Quantum Max Cut on a graph with 6 vertices and 9 edges, with weights

On 6 qubits, hᵢⱼ = (1 − SWAPᵢⱼ)/2 projects on a singlet. Bound the top eigenvalue λ of Σ w hᵢⱼ over the 9 edges:
w = 3 on 2–3
w = 2 on 1–2, 3–6, 4–6, 5–6
w = 1 on 2–6, 3–4, 3–5, 4–5

Bounds are rounded outwards (lower ones down, upper ones up). Percentages come from the printed bounds, and the share of λ that the matching achieves is rounded down.

Any state's score bounds λ from below. A maximum cut, {1,3,6} | {2,4,5}, misses 3–6, 4–5, and scores 12/2 as a product state. Singlets on the matching 2–3, 4–6 leave 1/4 on the other edges, and score 5 + 10/4 = 7.5.

From above, a star of d edges has Σh ≤ (d+1)/2, so the positive parts of 2⟨h⟩ − 1 form a fractional matching. Its dual, yᵢ + yⱼ ≥ w with y = 5/2 on {2}, 3/2 on {6} and 1/2 on {3,4,5} (0 elsewhere), gives λ ≤ (15 + 5.5)/2 = 10.25.

Squares of Hermitian operators are nonnegative, and expand by h² = h and {hᵢⱼ, hᵢₖ} = (hᵢⱼ + hᵢₖ − hⱼₖ)/2.
  (3 − 2(h₁₂ + h₂₃))² = 9 − 6(h₁₂ + h₂₃) − 2h₁₃, weight 7
  (10 − 6h₁₂ − 7h₂₃ − h₂₆)² = 100 − 60h₁₂ − 66.5h₂₃ − 12.5h₂₆ − 21h₁₃ − 3h₁₆ − 3.5h₃₆, weight 1
  (7 − 4(h₂₃ + h₃₆) − 3(h₃₄ + h₃₅))² = 49 − 20(h₂₃ + h₃₆) − 16.5(h₃₄ + h₃₅) − 6(h₂₄ + h₂₅ + h₄₆ + h₅₆) − 8h₂₆ − 4.5h₄₅, weight 2
  (7 − h₂₆ − 3h₃₆ − 4(h₄₆ + h₅₆))² = 49 − 7.5h₂₆ − 19.5h₃₆ − 24(h₄₆ + h₅₆) − 1.5h₂₃ − 2(h₂₄ + h₂₅) − 6(h₃₄ + h₃₅) − 8h₄₅, weight 3
  (3 − 2(h₄₅ + h₄₆ + h₅₆))² = 9 − 6(h₄₅ + h₄₆ + h₅₆), weight 3
The weighted sum is ≥ 0, with constant 7×9 + 100 + 2×49 + 3×49 + 3×9 = 435. Dropping non-edges, each coefficient of −h should reach 51w:
  1–2: 7×6 + 60 = 102
  2–3: 7×6 + 66.5 + 2×20 + 3×1.5 = 153
  2–6: 12.5 + 2×8 + 3×7.5 = 51
  3–4, 3–5: 2×16.5 + 3×6 = 51
  3–6: 3.5 + 2×20 + 3×19.5 = 102
  4–5: 2×4.5 + 3×8 + 3×6 = 51
  4–6, 5–6: 2×6 + 3×24 + 3×6 = 102
So λ ≤ 435/51 < 8.5295.

Diagonalization certifies 8.43255 ≤ λ ≤ 8.43256. Measured from the lower end, the stars are 22% off and these squares 1.1%. At level k of a hierarchy, a semidefinite program finds the best sum of squares of degree-k polynomials in Paulis or swaps:
  Pauli level 1 (11 moments): λ ≤ 10.5001, 25% off
  swap level 1 (38 moments): λ ≤ 8.43288, 0.0039% off
  Pauli level 2 (38 moments): λ ≤ 8.43256, <0.001% off
  swap level 2 (47 moments, 0.2 s): λ ≤ 8.43256, <0.001% off

Total spin 3 scores 0. For each lower total spin S, the top eigenvalue, and its bound from swap level 1 with ⟨hS²⟩ = S(S+1)⟨h⟩ imposed:
  S = 2, irrep [5,1], dimension 6 − 1 = 5: x/2 ≈ 5.019, where x⁴ − 25x³ + 211x² − 669x + 588 = 0; bound 5.019
  S = 1, irrep [4,2], dimension 15 − 6 = 9: 8.029; bound 8.049
  S = 0, irrep [3,3], dimension 20 − 15 = 5: x/2 ≈ 8.433, where x³ − 34x² + 358x − 1164 = 0; bound 8.433
Only S = 0 has a bound reaching λ.

By the printed squares alone, the matching achieves 7.5/8.5295 ≥ 87.9% of λ.